A two-dimensional donor with Rashba coupling, in a Zeeman field

In effective atomic units, H = ½p² + 3(σ_xp_y − σ_yp_x) − 2σ_z − 1/r, with Pauli matrices σ. Enclose E, the lowest level with J_z = L_z + σ_z/2 = 3/2, in the 2D continuum.

Bounds, including intermediate ones, are rounded outwards (lower ones down, upper ones up), and each ε up to which W ≥ 0 is proved is rounded down. Gaps and percentages come from the printed numbers.

Without the attraction, H₀ has the lowest band ½p² − √((3p_y)² + (3p_x)² + 2²). At its minimum the spin makes an angle with the field whose cosine is 2/9, and the energy is E₀ = −3²/2 − 2²/18 = −85/18.

Absorbing the coupling into a matrix gauge field costs at most (9 + 9)/2, so the diamagnetic inequality gives E ≥ −2 − 9 − 2 = −13. Giving 0.09p² to the attraction puts its lowest level in this sector, n = 3/2, at −(2/9)/0.18. Then the band of H₀ − 0.09p² starts at −3²/1.64 − 0.82·2²/18 ≥ −5.671. Together, E ≥ −6.906. From above, the trial function r e^(−λr) with n, m, spin = 3/2, 1, ↑ has ⟨H⟩ = 0.5λ² − (2/3)λ − 2, and λ = 0.67 gives E ≤ −2.222.

To prove E ≥ ε, show that H − ε has no negative eigenvalue. For a share t of the kinetic energy, write H − ε = [t(p² + λ²)/2 − 1/r] + W. The bracket is diagonal in the Sturmians, which are Coulomb functions with the common exponent λ and ⟨1/r⟩ = 1. Its entries are tλn − 1, with n = radial nodes + |m| + ½, so only the first few are negative. If W ≥ 0, then W ≥ WP(PWP)⁻¹PW for any projector P (Aronszajn), and with P on a few Sturmians that leaves a finite matrix. For one function φ, with w = ⟨s, Wφ⟩ on each Sturmian s, the determinant changes sign, so that one negative eigenvalue is lifted, if ⟨φ, Wφ⟩ + Σw²/(tλn − 1) < 0. Sturmians left out of a table have w = 0.

Take t = 0.16, λ = 3.5 and ε = −6.53. Then the band of H₀ − 0.08p² starts at −3²/1.68 − 0.84·2²/18 ≥ −5.54381. That is at least ε + tλ²/2 = −5.55, so W ≥ 0. For the single Sturmian φ with n, m, spin = 3/2, 1, ↑,
  Wφ = [4.41/r + 0.405 + 3(σ_xp_y − σ_yp_x) − 2σ_z]φ.
The table has each operator's element between s and φ at λ = 1. By scaling, w is their sum with the weights 0.405/3.5 ≈ 0.11571, 3 and −2/3.5 ≈ −0.57143, plus 4.41 for s = φ.
s (n, m, spin) | overlap | σ_xp_y − σ_yp_x | σ_z | w | tλn − 1 | w²/(tλn − 1)
3/2, 1, ↑ | 3/2 | 0 | 3/2 | 3.726 | −0.16 | −86.77
5/2, 1, ↑ | −√3/2 | 0 | −√3/2 | 0.3947 | 0.4 | 0.3895
5/2, 2, ↓ | 0 | √3 | 0 | 5.196 | 0.4 | 67.50
The last column and ⟨φ, Wφ⟩ = 3.726 add up to −15 < 0. That lifts the bracket's only negative entry, so E ≥ −6.53.

A mixture φ = Σ c·s does better, at t = 0.17, λ = 2.5 and ε = −6.21. Then the band of H₀ − 0.085p² starts at −3²/1.66 − 0.83·2²/18 ≥ −5.60614. That covers ε + tλ²/2 = −5.67875. With ⟨X⟩ for ⟨s, Xφ⟩ at λ = 2.5,
  w = ⟨s, Wφ⟩ = 2.075·n·c + 3.085⟨1⟩ + 3⟨σ_xp_y − σ_yp_x⟩ − 2⟨σ_z⟩.
s (n, m, spin) | c | ⟨1⟩ | ⟨σ_xp_y − σ_yp_x⟩ | ⟨σ_z⟩ | w | tλn − 1 | w²/(tλn − 1)
3/2, 1, ↑ | 20 | 10.61 | −19.05 | 10.61 | 16.61 | −0.3625 | −761.1
5/2, 1, ↑ | 4 | −1.797 | −6.708 | −1.797 | −1.324 | 0.0625 | 28.05
5/2, 2, ↓ | −11 | −9.6584 | 36.055 | 9.6584 | 1.990 | 0.0625 | 63.36
7/2, 1, ↑ | −2 | −5.063 | 7.778 | −5.063 | 3.316 | 0.4875 | 22.56
7/2, 2, ↓ | −3 | 0.71935 | 8.9443 | −0.71935 | 8.703 | 0.4875 | 155.4
9/2, 1, ↑ | 0 | 1.549 | 3.674 | 1.549 | 12.70 | 0.9125 | 176.8
9/2, 2, ↓ | 0 | 2.0785 | −5.4772 | −2.0785 | −5.862 | 0.9125 | 37.66
Here Σ cw = 272.3 and the last column sums to −277.3. Their total is negative, so E ≥ −6.21.

Now P takes all Sturmians with n ≤ N. The upper bound is Rayleigh–Ritz's in the same shells, with its own λ, and both are checked in interval arithmetic.
N | functions | λ | t | lower | upper | gap/binding | seconds, given λ
3/2 | 1 | 3.5 | 0.16 | −6.53 | −2.2 | 3.3 | 0.009
5/2 | 3 | 3.5 | 0.137 | −6.26 | −5.55 | 0.54 | 0.01
7/2 | 5 | 4 | 0.111 | −6.16 | −5.82 | 0.26 | 0.01
11/2 | 9 | 4 | 0.104 | −6.065 | −6.008 | 0.043 | 0.01
15/2 | 13 | 3 | 0.139 | −6.0449 | −6.0363 | 0.0065 | 0.01
21/2 | 19 | 3 | 0.138 | −6.04166 | −6.04103 | 4.8e-4 | 0.01
29/2 | 27 | 3 | 0.138 | −6.0414049 | −6.0413931 | 8.9e-6 | 0.01
41/2 | 39 | 3 | 0.13 | −6.041399928 | −6.041399894 | 2.6e-8 | 0.01
The binding energy obeys 1.319177671 ≤ E₀ − E ≤ 1.319177706, and relative gaps use its lower end. The earlier lower bounds fall short of the best upper one by 527% (diamagnetic inequality), 66% (shared kinetic energy), 37% (one-function projection) and 13% (mixture).

Perturbation theory from −2/9 adds −2 at first order, and −18 (|m| = 2) at second order. Its total, −20.2, is below the best lower bound by 1070% of the binding energy.

At N = 21/2 and λ = 3, a small t leaves more Sturmians with tλn < 1, and a large t makes W ≥ 0 fail sooner:
t | 1/(tλ) | W ≥ 0 is proved up to ε = | lower
0.01 | 33.3 | −4.811 | none found
0.03 | 11.1 | −4.990 | −9.1
0.08 | 4.17 | −5.456 | −6.0431
0.138 | 2.42 | −6.033 | −6.04166
0.27 | 1.23 | −7.542 | −7.55

The best Ritz function's moments (uncertified), with the first trial's in brackets, are ⟨1/r⟩ ≈ 1.67 (0.447), ⟨r⟩ ≈ 0.751 (2.99), ⟨σ_xp_y − σ_yp_x⟩ ≈ −3.15 (0) and ⟨σ_z⟩ ≈ 0.244 (1.00). The weights of abs(m) = 1 and 2 are 0.6221 and 0.3779.

Other levels, bounded the same way:
sector | level | lower | upper | level − E ≥ | ≤
J_z = 1/2 | 1 | −8.7953 | −8.7952 | −2.7540 | −2.7538
J_z = −1/2 | 1 | −7.9729 | −7.9728 | −1.9316 | −1.9314
J_z = −3/2 | 1 | −5.9063 | −5.9062 | 0.1350 | 0.1352

Varying the Zeeman field:
Zeeman field | E₀ | binding at least | at most
0 | −4.5 | 1.2623 | 1.2624
1 | −41/9 | 1.2937 | 1.2938
2 | −85/18 | 1.3191 | 1.3192
4 | −97/18 | 1.3442 | 1.3443
8 | −145/18 | 1.1591 | 1.1592
So the binding energy isn't monotonic in it.